Three charges: a moment bootstrap for the energy, and which identities to add

Particles 1, 2 and 3 move with masses 1, 1 and 1 and charges −1, −1 and 2, and their centre of mass is at rest. The distances of 1 and 2 from 3 are a and b, and from each other u. Throughout, ∇² stands for Σ∇ᵢ²/mᵢ and ∇f·∇g for Σ∇ᵢf·∇ᵢg/mᵢ, summed over the moving particles. E is the ground-state energy. In units with ħ = 1, in which the Coulomb energy of unit charges at unit distance is 1,
  H = −∇²/2 + V, with V = −2/a − 2/b + 1/u.
A large variational calculation gives E ≈ −1.47099 (computed), and the continuum starts at −1. The task is to prove a lower bound without a basis set.

Use Hylleraas's coordinates s = a + b, t = a − b and u. Let p = ab, and let c = (a² + b² − u²)/(2ab) be the cosine of the angle at 3. So V = 1/u − 2s/p, and the configurations are |t| ≤ u ≤ s. The lowest state is unique and has no nodes, so it is a function of s, t and u that is even in t. With Δ = ∇²,
  |∇s|² = 4 + 2c, |∇t|² = 4 − 2c, |∇u|² = 2, ∇s·∇t = 0, ∇s·∇u = s(1 − c)/u, ∇t·∇u = t(1 + c)/u, Δs = 4s/p, Δt = −4t/p, Δu = 4/u.

Let ψ be the lowest state, ⟨X⟩ the mean of X with weight |ψ|², and g = ∇ ln ψ. For any function f, ⟨f(H − E)⟩ = 0, which after integrating by parts reads
  ⟨f|g|²/2 + f(V − E) − Δf/4⟩ = 0.
For any vector field Y, integrating by parts gives
  ⟨Y·g + div Y/2⟩ = 0,
where div(h∇v) = ∇h·∇v + hΔv. Here Y and ∇f must stay bounded near the charges, have no jumps, and grow at most like a power, so that no boundary term is left. The bootstrap keeps a few of these identities, forgets that they come from a wave function, and allows any probability distribution of the configuration and of g that satisfies them. The bound is the lowest energy of any allowed distribution. An identity that this distribution already satisfies can't improve it alone. One that it violates may not either, if other distributions tie with it. To prove a bound, add the identities with multipliers, so that f and Y become sums, and κ multiplies the virial theorem, ⟨|g|²/2 − V′/2⟩ = 0, where V′ is the derivative of V with respect to a dilation, which multiplies each term by its degree in length. Completing the square in g gives
  ⟨f(V − E) − κV′/2 − Δf/4 + div Y/2 − |Y|²/(2(f + κ))⟩ ≤ 0, provided that f ≥ 0 and f + κ ≥ 0.
So if the function in these brackets is nowhere negative with E₀ in place of E, then (E − E₀)⟨f⟩ ≥ 0, and E ≥ E₀. “Proved” means that this was verified rigorously for all configurations by Bernstein subdivision. Proved bounds are rounded down, and the gaps and their percentages come from the bounds and E as printed. Limits are for ε → 0⁺, and a vanishing probability can still add to a mean that is large there. The distributions are rounded, so they meet even the kept identities only to within about 3% of their terms.

Each round scans a list of 25 simple identities for single additions, taking each f with its matching Y. It also looks for groups, by adding all the identities up to some degree and, if they gain, dropping the least useful in turn. It sets aside additions that gain too little, are numerically doubtful, or would bring more than 8 new identities or 20 in all. Of the rest it keeps the one with the largest estimate of ln(old gap/new gap)/(n + 1), even if another has a better bound. Here n is the number of identities added, and the gap is to the computed E. Any other additions shown are picked afterwards, and only if their bounds are worse and don't nearly tie. The tests on the distributions also come afterwards, and play no part in the choice.

Start with (1) and (2):
  (1) f = 1: ⟨|g|²⟩/2 + ⟨1/u⟩ − 2⟨s/p⟩ − E = 0.
  (2) Y = ∇s: ⟨∇s·g⟩ + 2⟨s/p⟩ = 0.
With f = 1 and Y = ∇s, E ≥ −3 is proved, which leaves a gap of 1.5 to the computed E.
The allowed distribution with the lowest energy is about this one (computed), which no wave function has:
  probability 1 at s = 2/ε, t = 1/ε, u = 1/ε (both far away, in line on the same side of 3), with g = −∇s
  probability 1.5ε at s = 2 + ε, t = 2, u = 2 (particle 2 at 3, in line on the same side of 3), with g = −∇s

Round 1. Some of the candidate identities, tested on this distribution with E = −3:
  (3) f = s: ⟨s|g|²⟩/2 + ⟨s/u⟩ − ⟨s/p⟩ − 2⟨s²/p⟩ − E⟨s⟩ = 0.
    Here the left side tends to +∞.
  (4) Y = s∇s: ⟨s∇s·g⟩ + 2 + 2⟨s²/p⟩ + ⟨c⟩ = 0.
    Here the left side tends to −∞.
  (5) f = u: ⟨u|g|²⟩/2 − ⟨1/u⟩ + 1 − 2⟨su/p⟩ − E⟨u⟩ = 0.
    Here the left side tends to +∞.
  (6) Y = u∇s: ⟨u∇s·g⟩ + ⟨s(1 − c)/u⟩/2 + 2⟨su/p⟩ = 0.
    Here the left side tends to −∞.
  (7) Y = u∇u: ⟨u∇u·g⟩ + 3 = 0.
    Here the left side is 0 + 3.00 ≈ 3.00.
  (8) Y = t∇t: ⟨t∇t·g⟩ + 2 − 2⟨t²/p⟩ − ⟨c⟩ = 0.
    Here the left side is 0 + 2.0 − 14.7 − 1.0 ≈ −13.7.
  (9) The virial theorem, from ⟨[H, G]⟩ = 0 for the generator G of dilations: ⟨|g|²⟩/2 + ⟨1/u⟩/2 − ⟨s/p⟩ = 0.
    Here the left side is 3.00 + 0 − 3.00 ≈ 0.00.
  (10) Y = ∇u: ⟨∇u·g⟩ + 2⟨1/u⟩ = 0.
    Here the left side is 0 + 0 ≈ 0.00.
Adding identities to those kept so far would give (computed):
  (3) and (4): no gain (meaning under about 1% of what is left to gain)
  (5), (6), (7) and (8): E ≥ −1.58
  (9): no gain
  (10): no gain
  (5) and (6): no gain
Keep (5), (6), (7) and (8). Leaving one of them out would give, for example (computed):
  (5), (6) and (7) alone: no gain
  (5), (6) and (8) alone: E ≥ −1.93
With f = 1 + 0.89u and Y = (1.03 + 0.58u)∇s − 0.31t∇t + 0.399u∇u, E ≥ −1.58 is proved, which leaves a gap of 0.11.

Round 2. Some of the candidate identities:
  (11) Y = s∇u: ⟨s∇u·g⟩ + ⟨s(5 − c)/u⟩/2 = 0.
  (12) f = t²: ⟨t²|g|²⟩/2 + ⟨c − 2⟩ + ⟨t²/u⟩ + 2⟨t²/p⟩ − 2⟨st²/p⟩ − E⟨t²⟩ = 0.
  (13) Y = t²∇s: ⟨t²∇s·g⟩ + 2⟨st²/p⟩ = 0.
Adding identities to those kept so far would give (computed):
  (12) and (13): no gain
  (10): E ≥ −1.574
  (9): E ≥ −1.567
  (3), (4), (9) and (11): E ≥ −1.536
Keep (3), (4), (9) and (11). Leaving one of them out would give, for example (computed):
  (3), (4) and (11) alone: E ≥ −1.563
  (3), (4) and (9) alone: E ≥ −1.561
With f = 1 + 1.83s + 2.47u, Y = (3.81 + 1.2s + 1.8u)∇s − 1.3t∇t + (2.73u − 0.9s)∇u and κ = 3, E ≥ −1.538 is proved, which leaves a gap of 0.067.

Round 3. Some of the candidate identities:
  (14) f = u²: ⟨u²|g|²⟩/2 − 3 + ⟨u⟩ − 2⟨su²/p⟩ − E⟨u²⟩ = 0.
  (15) Y = u²∇s: ⟨u²∇s·g⟩ + ⟨s(1 − c)⟩ + 2⟨su²/p⟩ = 0.
  (16) Y = t²∇u: ⟨t²∇u·g⟩ + ⟨t²(3 + c)/u⟩ = 0.
  (17) Y = st∇t: ⟨st∇t·g⟩ + ⟨s(2 − c)⟩ − 2⟨st²/p⟩ = 0.
  (18) f = s²: ⟨s²|g|²⟩/2 − 2 + ⟨s²/u⟩ − 2⟨s²/p⟩ − ⟨c⟩ − 2⟨s³/p⟩ − E⟨s²⟩ = 0.
  (19) Y = s²∇s: ⟨s²∇s·g⟩ + 2⟨s(2 + c)⟩ + 2⟨s³/p⟩ = 0.
Adding identities to those kept so far would give (computed):
  (14) and (15): no gain
  (10): no gain
  (10), (12), (13), (16), (17) and (18): E ≥ −1.495
  (18) and (19): no gain
Keep (10), (12), (13), (16), (17) and (18). Leaving one of them out would give, for example (computed):
  (10), (12), (13), (16) and (18) alone: E ≥ −1.526
  (10), (12), (13), (17) and (18) alone: E ≥ −1.499
With f = 1 + 1.094s + 0.89u + 0.01s² + 0.1347t², Y = (2.463 + 0.9s + 0.477u + 0.102t²)∇s + (−0.48t − 0.043st)∇t + (−0.5 − 0.34s + 1.37u + 0.05t²)∇u and κ = 1.8, E ≥ −1.496 is proved, which leaves a gap of 0.025.

Round 4. Some of the candidate identities:
  (20) Y = su∇s: ⟨su∇s·g⟩ + ⟨s²(1 − c)/u⟩/2 + ⟨u(2 + c)⟩ + 2⟨s²u/p⟩ = 0.
  (21) f = su: ⟨su|g|²⟩/2 + ⟨s(c − 3)/u⟩/2 + ⟨s⟩ − ⟨su/p⟩ − 2⟨s²u/p⟩ − E⟨su⟩ = 0.
  (22) Y = su∇u: ⟨su∇u·g⟩ + ⟨s(7 − c)⟩/2 = 0.
Adding identities to those kept so far would give (computed):
  (15): E ≥ −1.4941
  (22): no gain
  (14), (15), (20) and (21): E ≥ −1.4870
Keep (14), (15), (20) and (21). Leaving one of them out would give, for example (computed):
  (14), (15) and (20) alone: E ≥ −1.4927
  (14), (15) and (21) alone: E ≥ −1.4935
With f = 1 + 0.98s + 0.931u + 0.006s² + 0.42su + 0.103t² − 0.33u², Y = (2.6672 + 0.81s + 0.634u + 0.3su + 0.03t² − 0.19u²)∇s + (−0.57t − 0.06st)∇t + (−0.6 − 0.29s + 1.348u + 0.056t²)∇u and κ = 2.3, E ≥ −1.4875 is proved, which leaves a gap of 0.017.

With 20 identities, the gap is 1.1% of the first one, and 3.5% of the binding energy.